Uncertainty principles compared for a linear-plus-quartic potential in three dimensions

(a) A particle in three dimensions has H = −∇² + V with V = r⁴/4 − r (ħ²/2m = 1). E₀ is its lowest energy. Find which inequalities for the kinetic energy T bound E₀, and how well.
(b) E₀ is its lowest energy with angular momentum ℓ = 1. The rest is as in (a).
(c) E₀ is its lowest energy with angular momentum ℓ = 3. The rest is as in (a).

Bounds are rounded outwards (lower ones down, upper ones up). Gaps and percentages come from the rounded numbers as printed.

(a) The ground state has no node, so work among radial states. Here ∇²ψ = ψ″ + 2ψ′/r, with weight r².

The radial field r^q has divergence (q + 2)r^(q − 1), so Cauchy–Schwarz gives 4T⟨r^(2q)⟩ ≥ (q + 2)²⟨r^(q − 1)⟩². The power means ⟨r^k⟩^(1/k) grow with k.

Hardy, q = −1. T ≥ (1/4)⟨1/r²⟩, so H ≥ U = r⁴/4 − r + 1/(4r²), and
  r²(U + 27/50) = r⁶/4 − r³ + 27r²/50 + 1/4 = r(r − 11/10)²(r³/4 + 11r²/20 + 363r/400 + 331/1000) + (1361/8000)(r − 6/5)² + 779r/100000 + 251/50000 ≥ 0
gives E₀ ≥ −27/50 = −0.54.

Coulomb, q = 0. With s = 1/⟨1/r⟩, T ≥ 1/s². But ⟨r⟩ ≥ s points the wrong way for −r, so the minimum of s⁴/4 − s + 1/s², about 0, is not shown to be a bound.

Heisenberg, q = 1. With s = √⟨r²⟩, T ≥ 9/(4s²), while ⟨r⁴⟩ ≥ s⁴ and ⟨r⟩ ≤ s. So ⟨H⟩ ≥ F = s⁴/4 − s + 9/(4s²), and
  s²(F − 17/25) = s⁶/4 − s³ − 17s²/25 + 9/4 = s(s − 7/5)²(s³/4 + 7s²/10 + 147s/100 + 218/125) + (661/500)(s − 13/10)² + 237s/12500 + 791/50000 ≥ 0
gives E₀ ≥ 17/25 = 0.68.

Upper bound. The mean energy of any trial state is at least E₀. The state ψ = e^(−a²r²/2) has ⟨rⁿ⁺²⟩/⟨rⁿ⟩ = (n + 3)/(2a²) and ⟨r⟩ = 2/(√π·a), and kinetic energy 3a²/2. So ⟨H⟩ = 3a²/2 + 15/(16a⁴) − 2/(√π·a), which has a minimum near a = 0.982, and a = 1 gives E₀ ≤ 3/2 + 15/16 − 2/√π = 39/16 − 2/√π < 1.31.

So 0.68 ≤ E₀ ≤ 1.31, a gap of 32% of the zero-point energy (1.99). Numerically (uncertified) E₀ ≈ 1.241. On the same scale the lower bounds −0.54 and 0.68 miss it by 89% and 28%, and the upper by 3.5%.

(b) Writing ψ = rYf(r), with Y a spherical harmonic, makes f a radial function in 5 dimensions, with ∇²f = f″ + 4f′/r and weight r⁴.

The radial field r^q has divergence (q + 4)r^(q − 1), so Cauchy–Schwarz gives 4T⟨r^(2q)⟩ ≥ (q + 4)²⟨r^(q − 1)⟩².

Hardy, q = −1. T ≥ (9/4)⟨1/r²⟩, so H ≥ U = r⁴/4 − r + 9/(4r²), and
  r²(U − 17/25) = r⁶/4 − r³ − 17r²/25 + 9/4 = r(r − 7/5)²(r³/4 + 7r²/10 + 147r/100 + 218/125) + (661/500)(r − 13/10)² + 237r/12500 + 791/50000 ≥ 0
gives E₀ ≥ 17/25 = 0.68.

Coulomb, q = 0. With s = 1/⟨1/r⟩, T ≥ 4/s². But ⟨r⟩ ≥ s points the wrong way for −r, so the minimum of s⁴/4 − s + 4/s², about 1.543, is not shown to be a bound.

Heisenberg, q = 1. With s = √⟨r²⟩, T ≥ 25/(4s²), while ⟨r⁴⟩ ≥ s⁴ and ⟨r⟩ ≤ s. So ⟨H⟩ ≥ F = s⁴/4 − s + 25/(4s²), and
  s²(F − 49/20) = s⁶/4 − s³ − 49s²/20 + 25/4 = (s − 8/5)²(s⁴/4 + 4s³/5 + 48s²/25 + 387s/125 + 573/250) + (1/4)(s − 6/5)² + 27s/3125 + 281/12500 ≥ 0
gives E₀ ≥ 49/20 = 2.45.

Upper bound. The state f = e^(−a²r²/2) has ⟨rⁿ⁺²⟩/⟨rⁿ⟩ = (n + 5)/(2a²) and ⟨r⟩ = 8/(3√π·a), and kinetic energy 5a²/2. So ⟨H⟩ = 5a²/2 + 35/(16a⁴) − 8/(3√π·a), which has a minimum near a = 1.06, and a = 11/10 gives E₀ ≤ 121/40 + 21875/14641 − 80/(33√π) < 3.16.

So 2.45 ≤ E₀ ≤ 3.16, a gap of 19% of the height above the bottom of the well (3.80). Numerically (uncertified) E₀ ≈ 3.053. On the same scale the lower bounds 0.68 and 2.45 miss it by 62% and 16%, and the upper by 2.8%.

(c) Writing ψ = r³Yf(r), with Y a spherical harmonic, makes f a radial function in 9 dimensions, with ∇²f = f″ + 8f′/r and weight r⁸.

The radial field r^q has divergence (q + 8)r^(q − 1), so Cauchy–Schwarz gives 4T⟨r^(2q)⟩ ≥ (q + 8)²⟨r^(q − 1)⟩².

Hardy, q = −1. T ≥ (49/4)⟨1/r²⟩, so H ≥ U = r⁴/4 − r + 49/(4r²), and
  r²(U − 55/12) = r⁶/4 − r³ − 55r²/12 + 49/4 = (r − 7/4)²(r⁴/4 + 7r³/8 + 147r²/64 + 279r/64 + 1753/1792) + (57245/21504)(r − 399/214)² ≥ 0
gives E₀ ≥ 55/12 > 4.58.

Coulomb, q = 0. With s = 1/⟨1/r⟩, T ≥ 16/s². But ⟨r⟩ ≥ s points the wrong way for −r, so the minimum of s⁴/4 − s + 16/s², about 5.751, is not shown to be a bound.

Heisenberg, q = 1. With s = √⟨r²⟩, T ≥ 81/(4s²), while ⟨r⁴⟩ ≥ s⁴ and ⟨r⟩ ≤ s. So ⟨H⟩ ≥ F = s⁴/4 − s + 81/(4s²), and
  s²(F − 139/20) = s⁶/4 − s³ − 139s²/20 + 81/4 = (s − 19/10)²(s⁴/4 + 19s³/20 + 1083s²/400 + 5859s/1000 + 43821/8000) + (1/16)(s − 11/4)² + 1547s/200000 + 1247/400000 ≥ 0
gives E₀ ≥ 139/20 = 6.95.

Upper bound. The state f = e^(−a²r²/2) has ⟨rⁿ⁺²⟩/⟨rⁿ⟩ = (n + 9)/(2a²) and ⟨r⟩ = 128/(35√π·a), and kinetic energy 9a²/2. So ⟨H⟩ = 9a²/2 + 99/(16a⁴) − 128/(35√π·a), which has a minimum near a = 1.16, and a = 7/6 gives E₀ ≤ 49/8 + 8019/2401 − 768/(245√π) < 7.70.

So 6.95 ≤ E₀ ≤ 7.70, a gap of 9.0% of the height above the bottom of the well (8.37). Numerically (uncertified) E₀ ≈ 7.616. On the same scale the lower bounds 4.58 and 6.95 miss it by 36% and 8.0%, and the upper by 1.0%.